Hydrogen in a three-quarter ball with a Robin wall: local-energy bounds

In atomic units, H = −½∇² − 1/r acts in the 3D continuum region r < 3, 0 < φ < 3π/2, with ∂ψ/∂r = 0.25ψ at r = 3 and ψ = 0 on the flat part of the boundary. The wave function is regular at r = 0. Bound E, the lowest level with the angular factor (sin θ)^(2/3) sin(2φ/3), from both sides. Levels are counted within that sector.

Bounds are rounded outwards (lower ones down, upper ones up). Gaps come from the printed numbers.

The angular factor is an eigenfunction of the angular Laplacian with eigenvalue −10/9. Put r = 3x and write the radial function as r^(2/3) f(x). On 0 < x < 1,
  Hf = [−3x f″ − 10f′ − 18f]/(54x).
The boundary condition is f′(1) = (1/12)f(1). If f > 0 inside, E lies between the extremes of the local energy e = Hf/f (Barta). For e to stay finite, f needs f′(0) = −(9/5)f(0) (the cusp).

For f = a₀ + a₁x + a₂x² that means 9a₀ + 5a₁ = 0 and a₀ − 11a₁ − 23a₂ = 0, so f = 115 − 207x + 104x². Then e = (511 − 936x)/(3105 − 5589x + 2808x²), which is least at x = 1 and greatest at x = 0, so −425/324 ≤ E ≤ 511/3105.

Degree 3 allows:
  f = 30 − 54x + 53x² − 17x³,
  f′ = −54 + 106x − 51x²,
  f″ = 106 − 102x,
  54x·Hf = −406x − 138x² + 306x³,
  e = (−203 − 69x + 153x²)/(810 − 1458x + 1431x² − 459x³).
Expand both polynomials in x^j(1 − x)^(3 − j):
j | numerator | denominator | ratio
0 | −203 | 810 | −0.251
1 | −678 | 972 | −0.698
2 | −594 | 945 | −0.629
3 | −119 | 324 | −0.367
The denominators are positive, so f has no other zero and e is a weighted mean of the ratios. Rows 1 and 0, rounded outwards, prove −0.698 ≤ E ≤ −0.250. Subdivision sharpens that to −0.540 ≤ E ≤ −0.250, with e least near x = 0.61.

Degree 7 does better:
  f = 340 − 612x + 752x² − 600x³ + 380x⁴ − 175x⁵ + 55x⁶ − 8x⁷,
  f′ = −612 + 1504x − 1800x² + 1520x³ − 875x⁴ + 330x⁵ − 56x⁶,
  f″ = 1504 − 3600x + 4560x² − 3500x³ + 1650x⁴ − 336x⁵,
  54x·Hf = −8536x + 15264x² − 18080x³ + 12410x⁴ − 5100x⁵ + 578x⁶ + 144x⁷,
  e = (−4268 + 7632x − 9040x² + 6205x³ − 2550x⁴ + 289x⁵ + 72x⁶)/(9180 − 16524x + 20304x² − 16200x³ + 10260x⁴ − 4725x⁵ + 1485x⁶ − 216x⁷).
Expand both polynomials in x^j(1 − x)^(7 − j):
j | numerator | denominator | ratio
0 | −4268 | 9180 | −0.46492
1 | −22244 | 47736 | −0.46598
2 | −52876 | 113940 | −0.46407
3 | −73895 | 158760 | −0.46545
4 | −64870 | 139320 | −0.46562
5 | −35679 | 76815 | −0.46448
6 | −11464 | 24651 | −0.46505
7 | −1660 | 3564 | −0.46577
Rows 1 and 2, rounded outwards, prove −0.46598 ≤ E ≤ −0.46406. Subdivision sharpens that to −0.46577 ≤ E ≤ −0.46492, with e least at x = 1.

The next level in the sector is Δ ≈ 1.25 higher. Polynomials fitted to flatten e about a numerical solution's energy, checked exactly, give:
degree | lower | upper | gap/Δ | seconds
4 | −0.490 | −0.439 | 0.041 | 0.007
6 | −0.46567 | −0.46486 | 6.5e-4 | 0.01
8 | −0.4652777 | −0.4652701 | 6.1e-6 | 0.01
10 | −0.465273936 | −0.465273892 | 3.5e-8 | 0.02

At E ≈ −0.4653 the eigenfunction's series begins 1 − 1.8x + 2.21x² − 1.77x³ + 1.15x⁴ − 0.593x⁵, and f/340 begins 1 − 1.8x + 2.21x² − 1.76x³ + 1.12x⁴ − 0.515x⁵. The printed f of degree 7 has ⟨r⟩ ≈ 2.348, against 2.348 for the eigenfunction (both uncertified). Its bounds are 6.8e-4 Δ apart, while its mean energy is only 1.3e-8 Δ above E (from unrounded values).

The sector's lowest level of H + g/r is concave in g, with slope ⟨1/r⟩. Local-energy bounds put it above −0.41917 at g = 0.1, above −0.51190 at g = −0.1 and below −0.46527 at g = 0. The two chords give 0.4610 ≤ ⟨1/r⟩ ≤ 0.4663.